Sturmian bounds for H₆⁵⁺ as a piece of the simple cubic lattice

Nuclei 1–6, each of charge 1, are fixed at (0,1,1), (1,0,0), (1,1,0), (1,1,1), (1,2,1) and (2,1,1), in units of 2.5. An electron in ℝ³, at distances r₁, …, r₆ from them, has H = −½Δ − 1/r₁ − … − 1/r₆ in atomic units. We enclose its ground energy E.

Bounds are rounded outwards (lower ones down, upper ones up), and the ratios Mv/v up for E's lower bound and down for its upper one. Gaps and percentages of −E come from the printed bounds.

The point group Cs makes the sites within {1,6} equivalent. The table gives the distances Rᵢⱼ, the potential of the other charges Zⱼ, and ⟨H⟩ (rounded up) in each nucleus's own 1s orbital. Distances, overlaps and matrices are shown rounded, but used unrounded.
site | to 1 | to 2 | to 3 | to 4 | to 5 | to 6 | Σ Zⱼ/Rᵢⱼ | 1s energy
1 | 0 | 4.33 | 3.54 | 2.5 | 3.54 | 5 | 1.40 | −1.88
2 | 4.33 | 0 | 2.5 | 3.54 | 5.59 | 4.33 | 1.32 | −1.81
3 | 3.54 | 2.5 | 0 | 2.5 | 3.54 | 3.54 | 1.65 | −2.12
4 | 2.5 | 3.54 | 2.5 | 0 | 2.5 | 2.5 | 1.88 | −2.34
5 | 3.54 | 5.59 | 3.54 | 2.5 | 0 | 3.54 | 1.43 | −1.91
Site 4 gives E ≤ −2.34, and merging all 6 units of charge gives E ≥ −18.

In the inner product of −½Δ + k²/2, k/rᵢ = Σₙ Pᵢₙ/n, where Pᵢₙ projects on the n² Sturmians of shell n about site i (hydrogen orbitals, all with exponent k). So H ≥ −k²/2 exactly when K = Σ ZᵢPᵢₙ/n is at most k (Birman–Schwinger). Past shell N, replacing 1/n by 1/(N+1) raises K and gives a lower bound on E, while replacing it by 0 gives an upper bound. As Σₙ Pᵢₙ = 1, either leaves a finite matrix.

For N = 1, K ≤ 3 + ½Σ ZᵢPᵢ₁, and that sum's nonzero eigenvalues are those of Mᵢⱼ = S(Rᵢⱼ)Zⱼ, with the overlap S(R) = (1+kR)e^(−kR). For a positive v, the top one lies between the least and greatest (Mv)ᵢ/vᵢ (Collatz–Wielandt). At k = 3.55, S(2.5) = 0.0014 and the rest are under 0.0005. With v = 1 the greatest ratio is 1.006. So K ≤ 3 + 1.006/2 ≤ 3.55, and E ≥ −6.30125.
For the upper bound, K ≥ Σ ZᵢPᵢ₁. At k = 1.35, S(2.5) = 0.150, S(3.54) = 0.049, S(4.33) = 0.020, S(5) = 0.0091 and S(5.59) = 0.0045. Here are M, with its columns summed over equivalent sites, and a v:
M | 1,6 | 2 | 3 | 4 | 5 | v | Mv/v
1 | 1.009 | 0.020 | 0.049 | 0.150 | 0.049 | 2 | 1.450
2 | 0.040 | 1 | 0.150 | 0.049 | 0.005 | 2 | 1.366
3 | 0.098 | 0.150 | 1 | 0.150 | 0.049 | 3 | 1.397
4 | 0.299 | 0.049 | 0.150 | 1 | 0.150 | 4 | 1.361
5 | 0.098 | 0.005 | 0.049 | 0.150 | 1 | 2 | 1.474
So K reaches 1.361 ≥ 1.35, and E ≤ −0.91125.

More shells, with k tuned, give these bounds in interval arithmetic. Only functions invariant under Cs are needed, as the ground state is positive.
N | functions | tail 6/(N+1) | lower | upper | gap/(−E) | time
1 | 5 | 3 | −6.14 | −0.94 | 213% | 20 ms
2 | 21 | 2 | −3.61 | −1.37 | 92% | 20 ms
3 | 54 | 3/2 | −2.75 | −1.82 | 38% | 20 ms
4 | 110 | 6/5 | −2.54 | −2.17 | 15% | 30 ms
6 | 315 | 6/7 | −2.466 | −2.413 | 2.2% | 70 ms
8 | 684 | 2/3 | −2.454 | −2.431 | 0.94% | 0.3 s
11 | 1650 | 1/2 | −2.4487 | −2.4403 | 0.34% | 2.2 s
From N = 6 to 11 the gap falls like N^−3.0. The upper bound passes site 4's −2.34 by N = 6. An uncertified Ritz calculation in 294 Gaussians gives −2.4455.

A cut only misprices the weight beyond it. Here, uncertified, are the N = 11 trial state's weights ⟨Pᵢₙ⟩ in percent, the Gaussians' ⟨1/rᵢ⟩ = −∂E/∂Zᵢ, and the same derivative of the N = 2 lower bound.
site | n=1 | 2 | 3 | 4 | 5 | 6 | 7 | n>7 | ⟨1/rᵢ⟩ | at N=2
1 | 2.9 | 9.0 | 23.9 | 34.8 | 21.0 | 4.1 | 1.1 | 3.2 | 0.395 | 1.03
2 | 1.0 | 3.8 | 12.9 | 26.5 | 29.3 | 16.3 | 4.6 | 5.6 | 0.316 | 0.942
3 | 12.2 | 19.7 | 28.9 | 26.2 | 8.9 | 1.0 | 1.0 | 2.1 | 0.545 | 1.20
4 | 44.3 | 33.5 | 14.9 | 4.4 | 1.7 | 0.4 | 0.2 | 0.6 | 0.916 | 1.65
5 | 3.7 | 10.7 | 26.2 | 34.5 | 17.8 | 2.7 | 1.3 | 3.1 | 0.415 | 1.05
So ⟨−½Δ⟩ ≈ −2.445 + 2×0.395 + 0.316 + 0.545 + 0.916 + 0.415 ≈ 0.54. Cutting only some sites from 8 shells to 2 drops the lower bound from −2.454 to −2.721 for {1,6} (11% of −E), −2.635 for {2} (7.4%), −2.568 for {5} (4.7%), −2.533 for {3} (3.2%) and −2.473 for {4} (0.78%).

Changing the charge of {4}, at N = 8:
charge | E
0.25 | [−1.953, −1.930]
0.5 | [−2.089, −2.068]
0.75 | [−2.250, −2.231]
1 | [−2.454, −2.431]
1.25 | [−2.721, −2.681]
1.5 | [−3.065, −2.986]
E is concave in it, with slope −⟨1/r₄⟩. So the chords from 1 to 0.75 and 1.25 prove 0.72 ≤ ⟨1/r₄⟩ ≤ 1.16.